Boundary terms in a cluster bound for the Hubbard model on the trimerized chain at n = 7/9

Spin-½ electrons move on an infinite one-dimensional lattice with sites A, B and C in each cell. Each cell's bonds, with the far end's cell offset in brackets, are of two types:
  α (in trimers): A–B, B–C, with t = 1
  β (between trimers): C–A(1), with t = 0.3
Each site has two bonds.

  H = −Σ_bonds t T_ij + Σ_sites U d_i,

with T_ij = Σ_σ (c†_iσ c_jσ + h.c.), n_i = n_i↑ + n_i↓ and d_i = n_i↑ n_i↓. Here U = 8. There are n = 7/9 electrons per site, or 7/3 per cell, and e is the ground-state energy per site.

Take the cluster A0 B0 C0 A1 B1 C1, with sites numbered 1 to 6 in that order. Sites are named by position, so B1 is site B of cell 1. Which equalities between the means of equivalent operators raise its lower bound on e most, starting from equal weights?

Bounds are rounded outwards (lower ones down, upper ones up). Gaps and percentages come from the printed numbers.

Averaging a ground state over the lattice's symmetries keeps its energy and gives equivalent terms equal means. The equivalent sites are A ~ C. So if a cluster operator h has the same total coefficient, for each type of term, as one cell of H − μ Σ n_i, then 3e − (7/3)μ = ⟨h⟩, which is at least the lowest level λ of h over all sectors of particle number and Sᶻ. Each bound has its own best μ, and a cluster's means refer to a mixture of the lowest states of h with the right density. The cluster has the bonds α 12 23 45 56, β 34. Equal weights give
  h = −0.5(T_12 + T_23 + T_45 + T_56) − 0.3 T_34 + 4(d_1 + d_2 + d_3 + d_4 + d_5 + d_6) − μ[0.5(n_1 + n_2 + n_3 + n_4 + n_5 + n_6)],
and e ≥ −0.50944 at μ ≈ 0.87. The largest sector has 400 states. Some of the means that should agree are (uncertified)
  T_12 0.907, T_23 0.885;
  n_1 0.821, n_3 0.743.

Upper bounds come from trial states. Uncorrelated sites, filled at random so as to minimize just the on-site terms, have energy 0. A Hartree–Fock state in a tripled cell (local spins up to 0.48, a net spin of 0.07 per site, densities that differ by up to 0.50 on equivalent sites) gives e ≤ −0.37663. Matrix-product states of bond dimension 16, 40 and 100 give e ≤ −0.49527, −0.49589 and −0.49601. A gap is the distance from a lower bound to −0.49601, relative to the energy 0.49601 gained over the uncorrelated sites.

If operators F and G are equivalent in the lattice, a multiple of F − G may be added to h, and the best one forces ⟨F⟩ = ⟨G⟩. Below, operators are averaged over the permutations generated by (1 6)(2 5)(3 4). We write S_i for the spin at i, X_ij = Σ_σ (c†_iσ c_jσ + h.c.) n_i,−σ, Y_ij = Σ_σ (c†_iσ c_jσ + h.c.)(n_i,−σ − n_j,−σ)² and S_ij = ½ c†_i σ c_j + h.c. (σ being the Pauli matrices). For the five types of operator whose means disagree most, among simple ones on up to three orbitals, imposing just the most violated relation gives
  S_2·S_3 − S_1·S_2, with mean 0.106: e ≥ −0.50753;
  Y_12 − Y_23, with mean 0.098: e ≥ −0.50840;
  n_1 − n_3, with mean 0.078: e ≥ −0.50750;
  n_1 n_2 − n_2 n_3, with mean 0.070: e ≥ −0.50773;
  S_3·S_12 − S_1·S_23, with mean 0.064: e ≥ −0.50730.
Each step below makes such trials and keeps the best, reoptimizing all coefficients. An arrow is a translation, and ~ another symmetry.
step | F | G | their sites | ⟨F⟩, ⟨G⟩ before | both after | lower bound | its rise as a share of the starting gap
1 | S_3·S_12 | S_1·S_23 | C0 A0 B0 ~ A0 B0 C0 | −0.265, −0.329 | −0.298 | −0.50730 | 16%
2 | n_1 S_2·S_3 | n_3 S_1·S_2 | A0 B0 C0 ~ C0 A0 B0 | −0.133, −0.176 | −0.155 | −0.50683 | 3.5%
3 | n_1 | n_3 | A0 ~ C0 | 0.788, 0.779 | 0.783 | −0.50673 | 0.7%
4 | d_3 T_12 | d_1 T_23 | C0 A0 B0 ~ A0 B0 C0 | 0.008, 0.003 | 0.005 | −0.50575 | 7.3%
5 | X_32 | X_12 | C0 B0 ~ A0 B0 | 0.212, 0.195 | 0.203 | −0.50554 | 1.6%
6 | n_2 n_3 | n_1 n_2 | B0 C0 ~ A0 B0 | 0.525, 0.520 | 0.523 | −0.50500 | 4.0%

At step 4 the largest mismatch, 0.024 between X_32 and X_12, would have gained 0.00038, against 0.00098 for the one kept. Steps 1, 2, 4, 5 and 6 bring in operators that h did not contain. Rounded to three decimals, the final certificate, at μ = 0.909, adds to h
  −0.144(S_3·S_12 − S_1·S_23) + 0.146(n_1 S_2·S_3 − n_3 S_1·S_2) + (n_1 − n_3) + 0.977(d_3 T_12 − d_1 T_23) + 0.21(X_32 − X_12) + 0.691(n_2 n_3 − n_1 n_2).
With 0, 1, 2, … electrons the lowest levels are about 0.00, −1.53, −2.72, −3.23, −3.636, −3.636, −3.49, −0.71, 2.10, 5.66, 9.39, 13.83, 18.55. The proved minimum gives e ≥ [−3.63602 + 0.909 × 7/3]/3 ≥ −0.50501. A separate certificate, not shown, has less rounded coefficients, and its own minimum over all particle numbers gives −0.50500.

Optimizing the weights of H's terms imposes 3 relations and gives −0.50511. Whole families, with P_ij = c†_i↑ c†_i↓ c_j↓ c_j↑ + h.c. and R_kij = c†_k↑ c†_k↓ (c_i↓ c_j↑ + c_j↓ c_i↑) + h.c., add to that:
family | more relations | lower bound | share of that gap closed
+ S_k·S_ij | 1 | −0.50412 | 11%
+ X_ij | 3 | −0.50444 | 7.4%
+ n_i d_j | 3 | −0.50452 | 6.5%
+ d_k S_i·S_j | 1 | −0.50464 | 5.2%
+ Y_ij | 1 | −0.50484 | 3.0%
+ n_i n_j | 1 | −0.50499 | 1.3%
+ R_kij | 1 | −0.50502 | 1.0%
+ d_k T_ij | 1 | −0.50504 | 0.8%
+ S_i·S_j | 1 | −0.50510 | 0.1%
+ the families on up to two orbitals together | 11 | −0.50345 | 18%
+ the families on up to three orbitals together | 17 | −0.50318 | 21%
The first eight families' largest mismatches at the optimized weights are S_1·S_23 −0.295 against S_3·S_12 −0.309; X_23 0.277 against X_21 0.260; n_1 d_2 0.007 against n_3 d_2 0.006; d_1 S_2·S_3 0.000 against d_3 S_1·S_2 −0.0003; Y_23 0.468 against Y_12 0.460; n_2 n_3 0.524 against n_1 n_2 0.522; R_123 0.083 against R_312 0.074; d_3 T_12 0.005 against d_1 T_23 0.004.
The families n_k T_ij, n_k S_i·S_j, P_ij and d_i d_j, with four relations in all, gain next to nothing alone and have no row. The last row took 0.4 s from a warm start, and the six chosen relations reach 71% of its gain over their starting point.

The gap 0.00717 of the best bound splits among the terms of H by the difference of their uncertified means:
term | coefficient per site | mean in the bound | in the best trial state | part of the gap
d_i on A and C | 16/3 | 0.01312 | 0.01249 | −0.00336
d_i on B | 8/3 | 0.02918 | 0.02926 | 0.00021
T_ij on α bonds | −2/3 | 0.90485 | 0.90449 | 0.00024
T_ij on β bonds | −0.1 | 0.47737 | 0.37687 | 0.01005
These approximate parts add up to 0.00714.

Result: −0.50318 ≤ e ≤ −0.49601, a gap of 1.4%. The lower bound comes from adding the families on up to three orbitals together, by a separate certificate that is not shown. The best mean-field energy found, −0.37663, is too high by 0.11938 to 0.12655.